TE gap above band 3 of a hexagonal photonic crystal of round holes, with plane group p3

Light in the plane of an infinite crystal obeys −∇·(∇H/ε) = (2πν)² H, for the field perpendicular to the plane, where ν is 1 over the vacuum wavelength. The cell is spanned by two unit vectors 120° apart. With centres in fractional coordinates, ε = 1 in discs of radius 0.17 centred at (23/60, 1/3), (2/3, 0.05) and (0.95, 37/60); ε = 1 in a disc of radius 0.13 centred at (1/3, 2/3); and ε = 12 elsewhere. Bound max ν₃(k) and min ν₄(k) over the Brillouin zone.

Bounds, including that on |k|, are rounded outwards (lower ones down, upper ones up). So are the percentages that bound gap/midgap, which come from the printed bounds on ν.

Wave vectors are listed in the reciprocal basis, so exp(2πi G·r) is periodic for integers G = (h, j), and |G|² = (4/3)[h² + hj + j²]. The discs fill f = 3×π×0.17²/(√3/2) ≈ 0.3145 and π×0.13²/(√3/2) ≈ 0.06131 of the cell. So 1/ε has mean 0.4278 and Fourier coefficients (11/12) × Σ f F S, where F = 2J₁(x)/x at x = 2π|G| × radius, and S is the mean of exp(−2πi G·r) over the centres. These are the first few, with each entry calculated from unrounded values:

G | G² | x | F | S | coefficient
(1, 0) | 4/3 | 1.23, 0.94 | 0.822, 0.893 | −0.097 + 0.169i, −0.5 − 0.866i | −0.0481 − 0.0035i
(1, 1) | 4 | 2.14, 1.63 | 0.528, 0.702 | −0.443 + 0.788i, 1 | −0.0281 + 0.1200i
(2, 0) | 16/3 | 2.47, 1.89 | 0.410, 0.616 | 0.138 + 0.239i, −0.5 + 0.866i | −0.0010 + 0.0582i
(1, 2) | 28/3 | 3.26, 2.50 | 0.144, 0.399 | 0.487 − 0.076i, −0.5 + 0.866i | 0.0091 + 0.0163i
(2, 1) | 28/3 | 3.26, 2.50 | 0.144, 0.399 | −0.310 − 0.384i, −0.5 − 0.866i | −0.0241 − 0.0354i
(3, 0) | 12 | 3.70, 2.83 | 0.029, 0.283 | 0.725, 1 | 0.0220
(2, 2) | 16 | 4.27, 3.27 | −0.076, 0.143 | −0.386 − 0.519i, 1 | 0.0165 + 0.0114i

Write [g] for a function's matrix in the kept plane waves. Ritz's method, with [1/ε], gives upper bounds. By Cauchy–Schwarz, multiplication by a positive g is at least the operator that is [1/g]⁻¹ on those waves and 0 on the rest. Apply that to g = 1/ε − 1/c, with a constant c > 12. The omitted waves then decouple and see ε = c. So replacing [1/ε] by 1/c + [1/g]⁻¹ gives lower bounds, so long as each omitted wave has |k + G|² ≥ cν².

Symmetry and time reversal leave 1/6 of the zone, a triangle with corners Γ = (0, 0), K′ = (2/3, −1/3) and K = (1/3, 1/3). There |k| ≤ 0.667, so c = (least omitted |G| − 0.667)²/0.55², rounded down, serves up to ν = 0.55. The usual inverse rule, [ε]⁻¹, is the limit c → ∞, which has no such guarantee. Where a coarse search puts the edges:

waves | next G² | c | ν₃ at Γ | ν₄ at Γ | ν₄ by the inverse rule | time
19 | 28/3 | 18.8 | [0.358, 0.571] | [0.392, 0.658] | 0.439 | 7 ms
61 | 76/3 | 63 | [0.386, 0.465] | [0.444, 0.522] | 0.449 | 16 ms
199 | 76 | 214 | [0.390, 0.425] | [0.450, 0.492] | 0.452 | 0.1 s
595 | 676/3 | 680 | [0.391, 0.405] | [0.452, 0.473] | 0.453 | 2.7 s

With 595 waves, the symmetry points and corners have:

k | vacuum ν² | ν₃ | ν₄
Γ | 0, 4/3 (×6) | [0.391, 0.405] | [0.452, 0.473]
M = (1/2, 0) | 1/3 (×2), 1 (×2) | [0.346, 0.360] | [0.456, 0.481]
K′ | 4/9 (×3), 16/9 (×3) | [0.274, 0.289] | [0.516, 0.540]

The quadratic form is convex in k. So on a triangle, the top Ritz value in the centre's three lowest states is greatest at a corner, and bounds ν₃ from above. Five triangles give ν₃ ≤ 0.447:

corners | its ν there
Γ, (1/3, −1/6), (1/6, 1/6) | 0.447, 0.404, 0.404
(1/6, 1/6), (1/3, −1/6), (1/3, 1/12) | 0.383, 0.415, 0.367
(1/6, 1/6), (1/3, 1/12), K | 0.365, 0.369, 0.308
(1/3, −1/6), (1/2, 0), K | 0.446, 0.370, 0.380
(1/3, −1/6), K′, (1/2, 0) | 0.374, 0.310, 0.398

For ν₄, take the lower-bound form, replace it by its tangent in k at the centre, and add a large penalty, of rank three, on its own three lowest states there. The least eigenvalue is then at most ν₄², and concave in k, so it's least at a corner. Five triangles give ν₄ ≥ 0.407:

corners | its ν there
Γ, (1/3, −1/6), (1/6, 1/6) | 0.429, 0.444, 0.448
(1/6, 1/6), (1/3, −1/6), (1/3, 1/12) | 0.458, 0.435, 0.458
(1/6, 1/6), (1/3, 1/12), K | 0.465, 0.456, 0.500
(1/3, −1/6), (1/2, 0), K | 0.407, 0.450, 0.464
(1/3, −1/6), K′, (1/2, 0) | 0.459, 0.500, 0.428

Now bisect the worst cell repeatedly, each half keeping its parent's bound if that is better.

triangles | max ν₃ ≤ | min ν₄ ≥ | gap/midgap ≥ | time
1 + 1 | 0.508 | 0.362 | not proved | 1.5 s
5 + 5 | 0.447 | 0.407 | not proved | 9.1 s
20 + 20 | 0.406 | 0.446 | 9.3% | 40 s
20 + 80 | 0.406 | 0.452 | 10.7% | 130 s

So 0.406 < ν < 0.452 has no TE mode. Conversely ν₃ ≥ 0.391 at Γ and ν₄ ≤ 0.473 there too, which encloses both edges and limits the ratio to 19.0%. Before rounding, the cutoff's uncertainty in those two levels makes up nearly all of the enclosures' combined width. Those two Ritz states hold 89% and 83% of their electric energy where ε = 12.

TM modes fill this gap: band 4 runs from below 0.366 at Γ to above 0.432 at K′ and band 5 runs from below 0.415 at Γ to above 0.473 at M = (1/2, 0).

With 301 waves and other sizes:

radius | max ν₃ | min ν₄
0.155, 0.115 | [0.372, 0.387] | [0.420, 0.446]
0.165, 0.125 | [0.383, 0.405] | [0.441, 0.470]
0.175, 0.135 | [0.398, 0.431] | [0.462, 0.498]
0.185, 0.145 | [0.417, 0.465] | [0.487, 0.526]

Raising ε anywhere lowers every frequency, so 0.431 < ν < 0.441 stays free of TE modes even if each radius errs independently by up to 0.005.